A ring of 19 squares around 1/6 of a flux quantum

· A B C D · ·
· E F G H I J
· K ○ L M N ·
O P Q R S · ·

A flux f = 1/6 threads the hole ○, and the lettered unit squares are field-free, with Neumann walls. Bound the lowest eigenvalue λ₁ of the continuum magnetic Laplacian.

Bounds, including those on the difference between two levels, are rounded outwards (lower ones down, upper ones up). Gaps and that difference come from the printed bounds.

For an upper bound, let ψ have constant modulus, and let its phase change only across the strips from the hole to the outside: K and Q of length 1; BF of length 2; LMN of length 3. They add like resistors, to Σ1/length = 17/6, so λ₁ ≤ (π/3)²/(19×17/6) ≤ 0.0204.

From below, split ψ into its means on the squares and a remainder, which costs at least π². That gives 1/λ₁ ≤ 1/a + 1/π², where a is the lowest level of the squares' graph Laplacian, with the phase π/3 on PQ. Less 0.00867, that matrix has these Gaussian pivots:

square | neighbours | diagonal | pivot
A | B E | 1.99133 | 1.991
B | A C F | 2.99133 | 2.489
C | B D G | 2.99133 | 2.590
D | C H | 1.99133 | 1.605
E | A F K | 2.99133 | 2.368
F | B E G | 2.99133 | 1.862
G | C F H L | 3.99133 | 2.679
H | D G I M | 3.99133 | 2.705
I | H J N | 2.99133 | 2.622
J | I | 0.99133 | 0.610
K | E P | 1.99133 | 1.337
L | G M R | 2.99133 | 2.477
M | H L N S | 3.99133 | 2.905
N | I M | 1.99133 | 0.786
O | P | 0.99133 | 0.991
P | K O Q | 2.99133 | 1.198
Q | P R | 1.99133 | 1.157
R | L Q S | 2.99133 | 1.423
S | M R | 1.99133 | 5.1×10⁻⁵

All 19 are positive, so a > 0.00867 and λ₁ ≥ 0.00866. On Crouzeix–Raviart triangles of diameter h:

h | edges | Liu's bound | linear Ritz | gap/Ritz | time
1 | 127 | 0.0095 | 0.0123 | 23% | 10 ms
1/2 | 482 | 0.0102 | 0.0113 | 9.7% | 20 ms
1/4 | 1876 | 0.01051 | 0.01095 | 4.0% | 50 ms
1/8 | 7400 | 0.01063 | 0.01081 | 1.7% | 0.2 s

Given Liu's bound on a higher level, Lehmann–Goerisch with quartic elements encloses two.

f | graph bound | given | λ₁ | λ₂ | strips' bound
1/12 | 0.00219 | λ₃ ≥ 0.455 | 0.002732 to 0.002733 | 0.2718 to 0.2719 | π²/1938 ≤ 0.00510
1/6 | 0.00866 | λ₃ ≥ 0.461 | 0.01072 to 0.01073 | 0.2532 to 0.2534 | 2π²/969 ≤ 0.0204
1/4 | 0.0187 | λ₃ ≥ 0.469 | 0.02324 to 0.02325 | 0.2280 to 0.2281 | 3π²/646 ≤ 0.0459
1/3 | 0.0313 | λ₃ ≥ 0.474 | 0.03868 to 0.03869 | 0.2012 to 0.2013 | 8π²/969 ≤ 0.0815
5/12 | 0.0432 | λ₃ ≥ 0.478 | 0.05337 to 0.05338 | 0.1788 to 0.1790 | 25π²/1938 ≤ 0.128
1/2 | 0.0486 | λ₃ ≥ 0.479 | 0.06008 to 0.06009 | 0.1695 to 0.1696 | 6π²/323 ≤ 0.184

At f = 1/2 they avoid crossing by 0.109 to 0.110, and the lower quartic state has these probabilities, in percent and uncertified:

   ·  4.5  5.5  6.9  7.9    ·    ·
   ·  3.0  4.8  6.5  7.9  9.1 10.1
   ·  0.7    ○  5.7  7.2  8.6    ·
<0.1  0.1  1.2  4.2  6.1    ·    ·